The spatial extent of BO₂⁻ from density matrices under an energy cap

BO₂⁻ is linear, in the order O–B–O along z. It has O–B = 1.26 Å. Ĥ is the Coulomb Hamiltonian of 10 electrons (12 more are frozen) in 9 orbitals: 3σu² 1πu⁴ 1πg⁴ of Hartree–Fock (RHF) in aug-cc-pVDZ, and the 4 virtual combinations closest to the STO-3G space. Its rounded integrals define a finite-basis problem, not the continuum one. Energies are in mEh, with totals counted from E(RHF) = −174.572 Eh. The Fock levels are 3σu −350 (91% on O), 1πu −301 (70% on O), 1πg −207 (100% on O), 2πu 627 (71% on B), 5σg 742 (64% on B) and 4σu 1508 (62% on B). Percentages are uncertified weights of orbitals on sets of like atoms and, below, of vectors in excitations i → a of the RHF determinant (only the largest are listed).

ψ is the lowest of 726 ¹Ag states (in D₂h), and A is the spatial extent, Σr² over the 10 active electrons, about the centre of nuclear charge (in a₀²). Operators are projected on these states. Enclose ⟨A⟩ in ψ by semidefinite programs over the 288 elements of the one- and two-electron density matrices, given the electron number N, the spin S and an upper bound U on the energy. Bounds are rounded outwards. Widths are taken from the printed bounds; other table entries, intermediate steps and diagnostics use unrounded values.

The one-electron matrix of A has the rounded eigenvalues 2.87, 3.74 (×2), 4.52, 7.74 (×2), 8.06 (×2), 9.46. Filling the unrounded ones from either end with 5 pairs gives A₋ = 45.2 ≤ A ≤ A₊ = 82.2. Shell by shell, RHF gives 2×8.672 (3σu) + 4×7.038 (1πu) + 4×8.059 (1πg) ≈ 77.73. Every state has ⟨O†O⟩ ≥ 0 for O ~ aa (D), a†a† (Q) and a†a (G), and ⟨O†O + OO†⟩ ≥ 0 for aaa (T1) and a†aa (T2). For O ~ a†a that keep its spin and spatial symmetry, the eigenstate ψ also obeys 3 Brillouin equations ⟨[Ĥ, O]⟩ = 0 (B) and, being the lowest, stability, ⟨[O†, [Ĥ, O]]⟩ ≥ 0 (St). So ⟨A⟩ lies between the extremes of A over all density matrices that pass these tests and have ⟨Ĥ⟩ ≤ U; no gap is needed. With U = −62.62, from full CI, verified dual solutions give these intervals, whose widths are in units of 0.502, the distance from RHF's 77.731 to the uncertified true 77.229:
conditions | largest block | seconds | energy ≥ | ⟨A⟩ | width
D and occupations ≤ 2 | 12 | 0.34 | −7181 | [56.7, 82.2] | 51
DQ | 12 | 0.40 | −443 | [61.5, 79.5] | 36
DQG | 15 | 0.98 | −71.2 | [76.3, 77.9] | 3.2
DQG + B | 15 | 1.0 | −71.2 | [76.78, 77.42] | 1.3
DQG + T1 + T2 | 98 | 24 | −62.97 | [77.07, 77.37] | 0.60
DQG + T1 + T2 + B | 98 | 22 | −62.97 | [77.16, 77.28] | 0.24

B removes 60% of the DQG width. It cannot raise the energy bound, since the relaxed set is closed under orbital rotations. T1 and T2 take the distance from that bound to U from 8.58 to 0.35, for which a square-root law predicts a width of 1.6×√(0.35/8.58) ≈ 0.32; it is 0.3. Keeping occupations between 0 and 2, DQG + B gives [76.67, 77.45] without D, [76.51, 77.47] without Q and [61.7, 77.7] without G.

On states of this N and S, with the squares O†O sorted by O's spin, the DQG certificates read, with rounded multipliers, A − 76.3 ⪰ 0.0445(U − Ĥ) + squares, whose mean in ψ includes 68% from singlet G, 11% from triplet G and 10% from singlet Q; and 77.9 − A ⪰ 0.0406(U − Ĥ) + squares, whose mean in ψ includes 64% from singlet G, 15% from triplet G and 9.2% from triplet Q. DQG's extreme one-electron density matrices (uncertified) differ most in:
element | of A | at the minimum | in ψ | at the maximum
1πu–2πu | 1.52 | −0.125 | −0.051 | 0.015
3σu–4σu | 2.14 | −0.022 | 0.021 | 0.064
2πu (one orbital) | 4.44 | 0.056 | 0.034 | 0.025
1πg (one orbital) | 8.06 | 1.965 | 1.980 | 1.983
The minimum has |⟨[Ĥ, O]⟩| = 200 for the rotation of 3σu into 4σu, and a violated doublet T2 condition, led by a†(5σg) a(5σg) a(1πu). The maximum has |⟨[Ĥ, O]⟩| = 190 for the rotation of 3σu into 4σu, and a violated doublet T2 condition, led by a†(5σg) a(5σg) a(1πu).

Looser caps give these intervals, beside the extremes over genuine states under the same cap:
cap U | all ¹Ag states (uncertified) | DQG | DQG + B | DQG + B + St
none | – | [45.2, 82.2] | [45.4, 78.0] | [54.4, 77.8]
0 (RHF) | [75.2, 79.0] | [74.9, 79.1] | [75.9, 77.8] | [75.9, 77.8]
−57.9 (CISD) | [76.7, 77.7] | [76.2, 78.1] | [76.69, 77.48] | [76.69, 77.48]
−62.62 (full CI) | [77.216, 77.242] | [76.3, 77.9] | [76.78, 77.42] | [76.78, 77.42]

Under the RHF and CISD caps, DQG + B gives a narrower interval than perfect knowledge of which density matrices belong to states would. With no cap, B and St leave 63% of DQG's interval, and B alone 88%. The RHF value, 77.731, is first excluded by DQG + B, and DQG + T1 + T2 + B proves that correlation in this space lowers ⟨A⟩ by 0.45 to 0.58 a₀².